A two-dimensional donor with Rashba coupling, in an in-plane Zeeman field

In effective atomic units, H = ½p² + ½(σ_xp_y − σ_yp_x) − σ_x − 1/r, with Pauli matrices σ. Enclose E, the lowest level with odd parity under x → −x combined with σ_x, in the 2D continuum.

Bounds are rounded outwards (lower ones down, upper ones up). Gaps and percentages come from the printed numbers.

Without the attraction, H₀ has the lowest band ½p² − √((½p_y − 1)² + (½p_x)²). At its minimum the spin lies along the field, and the energy is E₀ = −0.5²/2 − 1 = −1.125. Below, a label (m, spin) stands for its normalized projection on the mirror sector, so that m = 0 with ↑ has the spinor (|↑⟩ − |↓⟩)/√2.

Absorbing the coupling into a matrix gauge field costs at most (0.25 + 0.25)/2, so the diamagnetic inequality gives E ≥ −2 − 0.25 − 1 = −3.25. Giving 0.395p² to the attraction puts its lowest level in this sector, n = 1/2, at −2/0.79. Then the band of H₀ − 0.395p² starts at −0.5²/0.42 − 1 = −67/42. Together, E ≥ −4.1269. From above, the trial function e^(−λr) with n, m, spin = 1/2, 0, ↑ has ⟨H⟩ = 0.5λ² − 2λ + 1, and λ = 2 gives E ≤ −1.

To prove E ≥ ε, show that H − ε has no negative eigenvalue. For a share t of the kinetic energy, write H − ε = [t(p² + λ²)/2 − 1/r] + W. The bracket is diagonal in the Sturmians, which are Coulomb functions with the common exponent λ and ⟨1/r⟩ = 1. Its entries are tλn − 1, with n = radial nodes + |m| + ½, so only the first few are negative. If W ≥ 0, then W ≥ WP(PWP)⁻¹PW for any projector P (Aronszajn), and with P on a few Sturmians that leaves a finite matrix. For one function φ, with w = ⟨s, Wφ⟩ on each Sturmian s, the determinant changes sign, so that one negative eigenvalue is lifted, if ⟨φ, Wφ⟩ + Σw²/(tλn − 1) < 0. Sturmians left out of a table have w = 0.

Take t = 0.48, λ = 2 and ε = −2.3. Then the band of H₀ − 0.24p² starts at −0.5²/1.04 − 1 = −129/104. That is at least ε + tλ²/2 = −1.34, so W ≥ 0. For the single Sturmian φ with n, m, spin = 1/2, 0, ↑,
  Wφ = [0.52/r + 0.3 + ½(σ_xp_y − σ_yp_x) − σ_x]φ.
The table has each operator's element between s and φ at λ = 1. By scaling, w is their sum with the weights 0.3/2 = 0.15, 0.5 and −1/2 = −0.5, plus 0.52 for s = φ.
s (n, m, spin) | overlap | σ_xp_y − σ_yp_x | σ_x | w | tλn − 1 | w²/(tλn − 1)
1/2, 0, ↑ | 1/2 | 0 | −1/2 | 0.84500 | −0.52 | −1.3731
3/2, 0, ↑ | −1/2 | 0 | 1/2 | −0.32500 | 0.44 | 0.24006
3/2, 1, ↓ | 0 | √2/2 | 0 | 0.35355 | 0.44 | 0.28409
The last column and ⟨φ, Wφ⟩ = 0.84500 add up to −0.0040 < 0. That lifts the bracket's only negative entry, so E ≥ −2.3.

Now P takes all Sturmians with n ≤ N. The upper bound is Rayleigh–Ritz's in the same shells, with its own λ, and both are checked in interval arithmetic.
N | functions | λ | t | lower | upper | gap/binding | seconds, given λ
1/2 | 1 | 2 | 0.48 | −2.28 | −1.00 | 3.0 | 0.009
3/2 | 4 | 1.7 | 0.34 | −1.69 | −1.489 | 0.47 | 0.009
5/2 | 9 | 1.5 | 0.34 | −1.572 | −1.544 | 0.065 | 0.009
9/2 | 25 | 1.5 | 0.328 | −1.55529 | −1.55501 | 6.5e-4 | 0.01
13/2 | 49 | 1.5 | 0.328 | −1.5551566 | −1.5551537 | 6.7e-6 | 0.02
19/2 | 100 | 1.5 | 0.32 | −1.5551554421 | −1.5551554387 | 7.9e-9 | 0.02
The binding energy obeys 0.4301554387 ≤ E₀ − E ≤ 0.4301554421, and relative gaps use its lower end. The earlier lower bounds fall short of the best upper one by 394% (diamagnetic inequality), 598% (shared kinetic energy) and 173% (one-function projection).

Perturbation theory from −2 adds 1 at first order, and −0.25 (|m| = 1) at second order. Its total, −1.250, is above the best upper bound by 71% of the binding energy.

Keeping only the lowest angular momenta, at N = 9/2 and the same λ, with t searched afresh:
max abs(m) | its weight in ψ at N = 19/2 (uncertified) | lower | upper
0 | 0.4239 | −2.04 | −0.99
1 | 0.5030 | −1.644 | −1.509
2 | 0.0677 | −1.5619 | −1.5515
3 | 0.0050 | −1.55552 | −1.55482

The best Ritz function's moments (uncertified), with the first trial's in brackets, are ⟨1/r⟩ ≈ 2.25 (4.00), ⟨r⟩ ≈ 1.16 (0.500), ⟨σ_xp_y − σ_yp_x⟩ ≈ −1.19 (0) and ⟨σ_x⟩ ≈ 0.130 (−1.00).

Other levels, bounded the same way:
sector | level | lower | upper | level − E ≥ | ≤
even mirror parity | 1 | −3.19609 | −3.19608 | −1.64094 | −1.64092

Varying the Zeeman field:
Zeeman field | E₀ | binding at least | at most
0 | −0.125 | 2.11490 | 2.11491
0.5 | −0.625 | 1.17557 | 1.17558
1 | −1.125 | 0.43015 | 0.43016
2 | −2.125 | 0.25172 | 0.25173
4 | −4.125 | 0.23397 | 0.23398